Is the CCSD density matrix that of any state? HPSH⁺ with P–S at 2.9 Å, (10e, 9o)

The model geometry is planar Cs, with these bond lengths in Å: P–S 1.99; P–H1 1.43; S–H2 1.36. Angles: H1–P–S 92°, H2–S–P 97°. Dihedral: H1–P–S–H2 180°. From there P–S is set to 2.9 Å, the pieces moving rigidly. H is the Coulomb Hamiltonian of 10 electrons in the 9 natural orbitals of a ¹A′ CASSCF/cc-pVDZ solution, with 11 inner orbitals (9 a′, 2 a″) kept full. This finite model is defined by its integrals in double precision, and its lower bounds say nothing about the continuum.

Orbitals (Cs labels; main atomic weights):
1 (a′): P 3s
2 (a′): σ(S–H2); S 3p 48%, H2 1s 32%
3 (a′): σ(P–H1); P 3p 48%, H1 1s 32%
4 (a′): σ(P–S); S 3p 68%, P 3p 29%
5 (a″): π(P–S); S 3p 62%, P 3p 38%
6 (a″): π*(P–S); P 3p 62%, S 3p 38%
7 (a′): σ*(P–S); P 3p 70%, S 3p 26%
8 (a′): σ*(P–H1); H1 1s 50%, P 3p 40%
9 (a′): σ*(S–H2); H2 1s 55%, S 3p 34%

The determinant Φ with occupations |222220000⟩ lies at −738.9654 hartree. E is H's lowest singlet eigenvalue, in millihartree (mEh) from there, and −E will be called the correlation energy. Which positivity conditions do the CCSD moments break, and does that take the CCSD energy below E?

Energy bounds are rounded outwards (lower ones down, upper ones up), and the Hartree–Fock, MP2, CCSD and CCSD(T) energies towards E. The bounds' gaps, and the percentages that follow, come from the printed numbers.

⟨H⟩ is linear in the one- and two-electron density matrices (the moments), so its minimum under conditions that every state obeys is a lower bound, here certified in interval arithmetic. The minimizing moments are called the optimum. With annihilators a, occupations n = a†a and their total N, ⟨B†B⟩ ≥ 0 for any linear combination B of monomials aa (D), a†a† (Q) or a†a (G). For aaa (T1) or a†aa (T2), the three-electron terms cancel in ⟨B†B + BB†⟩ ≥ 0. The moments are spin-invariant, and obey the sum rules ⟨X(N − 10)⟩ = ⟨XS_z⟩ = 0 for X = 1 or a†a.

Full CI (2,744 ¹A′ functions) gives a state Ψ with the leading weights |222220000⟩ 0.695, |222202000⟩ 0.182, |222111100⟩ 0.043, |222020200⟩ 0.023, |222002200⟩ 0.0087, |220220020⟩ 0.0063. Ψ proves E ≤ −172.57 and is numerically exact, so a lower bound's gap to that is its own slack. MP2, CCSD (iterated from the CISD amplitudes) and CCSD(T) are floating-point values for the same H, on the restricted Hartree–Fock solution that Φ relaxes to. Its HOMO–LUMO gap is 0.32 hartree. In mEh from Φ, it lies at −39.03, MP2 at −93.13, CCSD at −158.19 and CCSD(T) at −200.13. Counted from Hartree–Fock, as is usual, the correlation energy would be only 133.54 mEh, and the shares of −E below would be 1.3 times as large.

The CCSD moments are symmetrized matrix elements between its left (Λ) and right states. They obey the sum rules and give its energy, but since the two states differ, squares need not be positive. Like the optima, they are uncertified. In this selection, n with no arrow counts both spins, and S is an orbital's spin.
rounded mean of | Ψ | CCSD | DQG+T1+T2 | DQG
n₁ | 1.986 | 1.989 | 1.984 | 1.968
n₂ | 1.974 | 1.974 | 1.973 | 1.967
n₃ | 1.972 | 1.972 | 1.970 | 1.959
n₄ | 1.877 | 1.838 | 1.812 | 1.819
n₅ | 1.540 | 1.910 | 1.571 | 1.560
n₆ | 0.463 | 0.096 | 0.437 | 0.466
n₇ | 0.131 | 0.165 | 0.195 | 0.191
n₈ | 0.030 | 0.029 | 0.031 | 0.037
n₉ | 0.027 | 0.026 | 0.027 | 0.032
a†₆↑a†₆↓a₅↓a₅↑ | −0.378 | −0.189 | −0.334 | −0.358
a†₇↑a†₇↓a₄↓a₄↑ | −0.170 | −0.187 | −0.183 | −0.213
a†₈↑a†₈↓a₃↓a₃↑ | −0.093 | −0.094 | −0.094 | −0.107
S₆·S₇ | −0.030 | −0.048 | −0.031 | −0.039
S₄·S₅ | −0.029 | −0.048 | −0.030 | −0.042

An eigenvalue is the least value of a condition's mean square over B with coefficients of norm 1. For the CCSD moments:
condition | eigenvalue | its operator B
D | −0.025 | 0.89 a₆↓a₆↑ + 0.28 a₆↓a₅↑ − 0.28 a₆↑a₅↓ + 0.16 a₅↓a₅↑ − 0.10 a₇↓a₄↑ + …
Q | −0.026 | 0.87 a†₅↑a†₅↓ − 0.30 a†₅↑a†₆↓ + 0.30 a†₅↓a†₆↑ + 0.15 a†₆↑a†₆↓ − 0.10 a†₄↑a†₄↓ + …
G | −0.058 | 0.60 a†₅↑a₆↑ + 0.60 a†₅↓a₆↓ + 0.32 a†₄↑a₇↑ + 0.32 a†₄↓a₇↓ + 0.12 n₆↑ + …
T1 | −0.040 | 0.62 a₇↑a₆↑a₅↓ − 0.50 a₆↓a₆↑a₄↑ − 0.49 a₇↑a₆↓a₅↑ − 0.21 a₆↓a₅↑a₄↑ − 0.13 a₇↓a₆↑a₅↑ + …
T2 | −0.086 | 0.42 a†₄↓a₇↓a₅↑ + 0.39 n₆↑a₅↑ + 0.39 a†₅↓a₆↓a₅↑ + 0.31 a†₄↑a₇↑a₅↑ + 0.29 n₆↓a₅↑ + …

CCSD violates D, for example on orbitals 4 [σ(P–S)], 5 [π(P–S)], 6 [π*(P–S)] and 7 [σ*(P–S)]. Take B₁ = a₇↑a₅↑ and B₂ = a₆↑a₄↑.
rounded mean of | Ψ | CCSD
B₁†B₁ = n₅↑n₇↑ | 0.043 | 0.070
B₂†B₂ = n₄↑n₆↑ | 0.210 | 0.035
B₁†B₂ = a†₅↑a†₇↑a₆↑a₄↑ | 0.070 | 0.068
In the last column the cross term's size exceeds the Cauchy–Schwarz limit √(0.070×0.035) = 0.049. For B = B₁ − B₂, ⟨B†B⟩ = 0.070 + 0.035 − 2×0.068 = −0.031, against 0.113 in Ψ.

CCSD violates Q, for example on orbitals 4 [σ(P–S)], 5 [π(P–S)], 6 [π*(P–S)] and 7 [σ*(P–S)]. Take B₁ = a†₄↑a†₆↑ and B₂ = a†₅↑a†₇↑.
rounded mean of | Ψ | CCSD
B₁†B₁ = (1−n₄↑)(1−n₆↑) = 1 − n₄↑ − n₆↑ + n₄↑n₆↑ | 0.039 | 0.068
B₂†B₂ = (1−n₅↑)(1−n₇↑) = 1 − n₅↑ − n₇↑ + n₅↑n₇↑ | 0.207 | 0.032
B₁†B₂ = a₆↑a₄↑a†₅↑a†₇↑ = a†₅↑a†₇↑a₆↑a₄↑ | 0.070 | 0.068
In the last column the cross term's size exceeds the Cauchy–Schwarz limit √(0.068×0.032) = 0.047. For B = B₁ − B₂, ⟨B†B⟩ = 0.068 + 0.032 − 2×0.068 = −0.036, against 0.106 in Ψ.

CCSD violates G, for example on orbitals 4 [σ(P–S)], 5 [π(P–S)], 6 [π*(P–S)] and 7 [σ*(P–S)]. Take B₁ = a†₄↑a₇↑ and B₂ = a†₅↑a₆↑.
rounded mean of | Ψ | CCSD
B₁†B₁ = (1−n₄↑)n₇↑ = n₇↑ − n₄↑n₇↑ | 0.053 | 0.069
B₂†B₂ = (1−n₅↑)n₆↑ = n₆↑ − n₅↑n₆↑ | 0.221 | 0.033
B₁†B₂ = a†₇↑a₄↑a†₅↑a₆↑ = −a†₅↑a†₇↑a₆↑a₄↑ | −0.070 | −0.068
In the last column the cross term's size exceeds the Cauchy–Schwarz limit √(0.069×0.033) = 0.048. For B = B₁ + B₂, ⟨B†B⟩ = 0.069 + 0.033 − 2×0.068 = −0.034, against 0.134 in Ψ.

CCSD violates T1, for example on orbitals 1 [P 3s], 4 [σ(P–S)], 5 [π(P–S)], 6 [π*(P–S)] and 7 [σ*(P–S)]. Take B₁ = a₇↑a₅↑a₁↑ and B₂ = a₆↑a₄↑a₁↑ (braces are anticommutators).
rounded mean of | Ψ | CCSD
{B₁†, B₁} = n₁↑n₅↑n₇↑ + (1−n₁↑)(1−n₅↑)(1−n₇↑) = 1 − n₁↑ − n₅↑ − n₇↑ + n₁↑n₅↑ + n₁↑n₇↑ + n₅↑n₇↑ | 0.040 | 0.068
{B₂†, B₂} = n₁↑n₄↑n₆↑ + (1−n₁↑)(1−n₄↑)(1−n₆↑) | 0.206 | 0.033
{B₁†, B₂} = [n₁↑ + (1−n₁↑)]a†₅↑a†₇↑a₆↑a₄↑ = a†₅↑a†₇↑a₆↑a₄↑ | 0.070 | 0.068
In the last column the cross term's size exceeds the Cauchy–Schwarz limit √(0.068×0.033) = 0.047. For B = B₁ − B₂, ⟨B†B + BB†⟩ = 0.068 + 0.033 − 2×0.068 = −0.035, against 0.106 in Ψ.

CCSD violates T2, for example on orbitals 4 [σ(P–S)], 5 [π(P–S)], 6 [π*(P–S)] and 7 [σ*(P–S)]. Take B₁ = a†₄↓a₇↓a₅↑ and B₂ = a†₅↓a₆↓a₅↑.
rounded mean of | Ψ | CCSD
{B₁†, B₁} = (1−n₄↓)n₅↑n₇↓ + n₄↓(1−n₅↑)(1−n₇↓) = n₄↓ − n₄↓n₅↑ − n₄↓n₇↓ + n₅↑n₇↓ | 0.221 | 0.054
{B₂†, B₂} = n₅↑(1−n₅↓)n₆↓ + (1−n₅↑)n₅↓(1−n₆↓) | 0.034 | 0.026
{B₁†, B₂} = −[n₅↑ + (1−n₅↑)]a†₅↓a†₇↓a₆↓a₄↓ = −a†₅↓a†₇↓a₆↓a₄↓ | −0.070 | −0.068
In the last column the cross term's size exceeds the Cauchy–Schwarz limit √(0.054×0.026) = 0.037. For B = B₁ + B₂, ⟨B†B + BB†⟩ = 0.054 + 0.026 − 2×0.068 = −0.056, against 0.115 in Ψ.

The lower bounds L are:
conditions | L | gap over −E | seconds
DQ | −1742.28 | 910% | 0.8
DQG | −196.64 | 14% | 1.1
DQG+T1 | −187.21 | 8.5% | 2.1
DQG+T1+T2 | −176.14 | 2.1% | 17
Each comes with an identity ⟨H⟩ − L = a sum of squares, which holds for any moments that obey the sum rules. Split by condition, the certificates found give, in mEh:
certificate | moments | D | Q | G | T1 | T2 | rounding | ⟨H⟩ − L
DQ | Ψ | 55.35 | 1514.35 | – | – | – | 0.01 | 1569.71
DQ | CCSD | 48.03 | 1536.05 | – | – | – | 0.01 | 1584.09
DQG | Ψ | 0.89 | 4.36 | 18.81 | – | – | 0.01 | 24.07
DQG | CCSD | 1.03 | 8.13 | 29.28 | – | – | 0.01 | 38.45
DQG+T1 | Ψ | 0.08 | 1.98 | 9.20 | 3.38 | – | 0.00 | 14.64
DQG+T1 | CCSD | 0.16 | 5.74 | 19.31 | 3.80 | – | 0.01 | 29.02
DQG+T1+T2 | Ψ | 0.01 | 0.32 | 0.23 | 0.06 | 2.95 | 0.00 | 3.57
DQG+T1+T2 | CCSD | 0.03 | 2.71 | 0.79 | 0.22 | 14.20 | 0.00 | 17.95

CCSD is at least 14.38 mEh above E (about 8.3% of −E), although no state has its moments. DQG already shows that CCSD(T) is below E, and DQG+T1+T2 puts it at least 23.99 mEh below (about 14% of −E). MP2 is at least 79.44 mEh above E (about 46% of −E).